A donor with three different masses

The masses along x, y and z are 1, 2.5 and 10. In effective atomic units H = ½p_x² + 0.2p_y² + 0.05p_z² − 1/r. Enclose E, the second level with even parity under x → −x, odd parity under y → −y and even parity under z → −z, in the 3D continuum.

Bounds are rounded outwards (lower ones down, upper ones up). Gaps and percentages come from the printed numbers.

Lowering every inverse mass to 0.1 leaves a Coulomb level with n = 3, so E ≥ −1/(2·0.1·3²) ≥ −0.5556.

To prove E ≥ ε, show that H − ε has at most one negative eigenvalue. For a share t of the kinetic energy, write H − ε = [t(p² + λ²)/2 − 1/r] + W. The bracket is diagonal in the Sturmians, which are Coulomb functions with the common exponent λ and ⟨1/r⟩ = 1. Its entries are tλn − 1, with n = radial nodes + ℓ + 1, so only the first few are negative. W is a sum of squares ‖Xψ‖². Projecting each Xψ on a few Sturmians can only lower it, and leaves a finite matrix (Bazley–Fox).

Take t = 0.1, λ = 2.2 and ε = −0.2421, so that W = 0.45p_x² + 0.15p_y² + 0.0001. Drop the last term, which is positive. Let c₁ to c₈ be ψ's coefficients on (nℓ, abs(m)) = (2p, 1), (3p, 1), (4p, 1), (4f, 3), (4f, 1), (5p, 1), (5f, 3), (5f, 1). The bracket is nonnegative on all others, and on these it gives
  −0.56c₁² − 0.34c₂² − 0.12c₃² − 0.12c₄² − 0.12c₅² + 0.1c₆² + 0.1c₇² + 0.1c₈².
Projected on n ≤ 4, the term in p_x² adds
  0.3771(c₁ + (3/8)c₂ − (√10/10)c₃ − (3/2)c₄ + (√15/10)c₅ − (3√5/40)c₆ − (3√2/8)c₇ + (√30/40)c₈)²
  + 0.3713(c₂ − (√5/5)c₆ − √2 c₇ + (√30/15)c₈)².
The term in p_y² adds
  0.3876(c₁ + (33/74)c₂ − (8√10/185)c₃ + (18/37)c₄ + 0.3768c₅ − (6√5/185)c₆ + (9√2/74)c₇ + (9√30/370)c₈)²
  + 0.4415(c₂ + (7√10/55)c₃ − (1/33)c₄ − (√15/165)c₅ − (4√5/55)c₆ + (3√2/11)c₇ + (3√30/55)c₈)²
  + 0.3780(c₃ − (√10/42)c₄ − (√6/42)c₅ + (√2/2)c₆ − (2√5/21)c₇ − (2√3/21)c₈)²
  + 0.1886(c₄ + (√2/4)c₇)²
  + 0.1886(c₅ + (√2/4)c₈)²
  + 0.1650(c₆)²
  + 0.1650(c₇)²
  + 0.1650(c₈)².
The sum has the diagonal 0.205, 0.603, 0.374, 1.01, 0.182, 0.553, 1.23, 0.402. Eliminating c₈ down to c₁ gives the pivots 0.402, 1.18, 0.491, 0.153, 0.774, 0.204, 0.015, −2.09. With only one negative pivot, E ≥ −0.2421.

Now every square is projected on n ≤ N + 1 and ℓ ≤ max ℓ + 1. The upper bound is Rayleigh–Ritz's on n ≤ N, with its own λ, and both are checked in interval arithmetic.
N | max ℓ | functions | λ | t | lower | upper | gap/binding | seconds, given λ
3 | 2 | 2 | 2.1 | 0.099 | −0.235 | −0.120 | 0.74 | 0.02
4 | 3 | 5 | 2 | 0.096 | −0.193 | −0.129 | 0.41 | 0.03
6 | 5 | 14 | 2 | 0.082 | −0.166 | −0.1470 | 0.12 | 0.03
8 | 7 | 30 | 2 | 0.078 | −0.1568 | −0.1526 | 0.027 | 0.03
11 | 10 | 70 | 2 | 0.077 | −0.15467 | −0.15406 | 0.0040 | 0.03
15 | 11 | 154 | 2 | 0.077 | −0.154429 | −0.154334 | 6.2e-4 | 0.06
21 | 13 | 336 | 2 | 0.077 | −0.1543945 | −0.154376 | 1.2e-4 | 0.2
29 | 16 | 672 | 2 | 0.077 | −0.1543884 | −0.1543848 | 2.3e-5 | 0.9
The binding energy obeys 0.1543848 ≤ −E ≤ 0.1543884, and relative gaps use its lower end. The earlier lower bounds fall short of the best upper one by 260% (heaviest mass) and 57% (the worked projection).

At N = 15 and ε = −0.154429, W = 0.4615p_x² + 0.1615p_y² + 0.0115p_z² + 0.000429. Without the term in p_x², the bound is −0.253; without p_y², the bound is −0.38; without p_z², the bound is −0.165.

Keeping only the lowest angular momenta, at N = 15 and the same λ, with t searched afresh:
max ℓ | its weight in ψ at N = 29 (uncertified) | lower | upper
1 | 0.7678 | −0.220 | −0.120
3 | 0.1711 | −0.177 | −0.142
5 | 0.0485 | −0.1590 | −0.1506
7 | 0.0103 | −0.15524 | −0.15344
9 | 0.0020 | −0.15456 | −0.15416

The best Ritz function's moments (uncertified) are ⟨1/r⟩ ≈ 0.309, ⟨x²⟩ ≈ 5.92, ⟨y²⟩ ≈ 11.0, ⟨z²⟩ ≈ 4.28, ⟨p_x²⟩ ≈ 0.0710, ⟨p_y²⟩ ≈ 0.404 and ⟨p_z²⟩ ≈ 0.763.

Other levels, bounded the same way:
sector | level | lower | upper | level − E ≥ | ≤
even in x, even in y, even in z | 1 | −1.29417 | −1.29391 | −1.13979 | −1.13952
even in x, even in y, odd in z | 1 | −0.50595 | −0.50591 | −0.35157 | −0.35152
even in x, odd in y, odd in z | 1 | −0.19134 | −0.19132 | −0.03696 | −0.03693
even in x, odd in y, even in z | 1 | −0.31296 | −0.31293 | −0.15858 | −0.15854

Varying the mass along z:
mass along z | binding at least | at most
3 | 0.11871 | 0.11873
7 | 0.14176 | 0.14177
10 | 0.15438 | 0.15439
14 | 0.16796 | 0.16806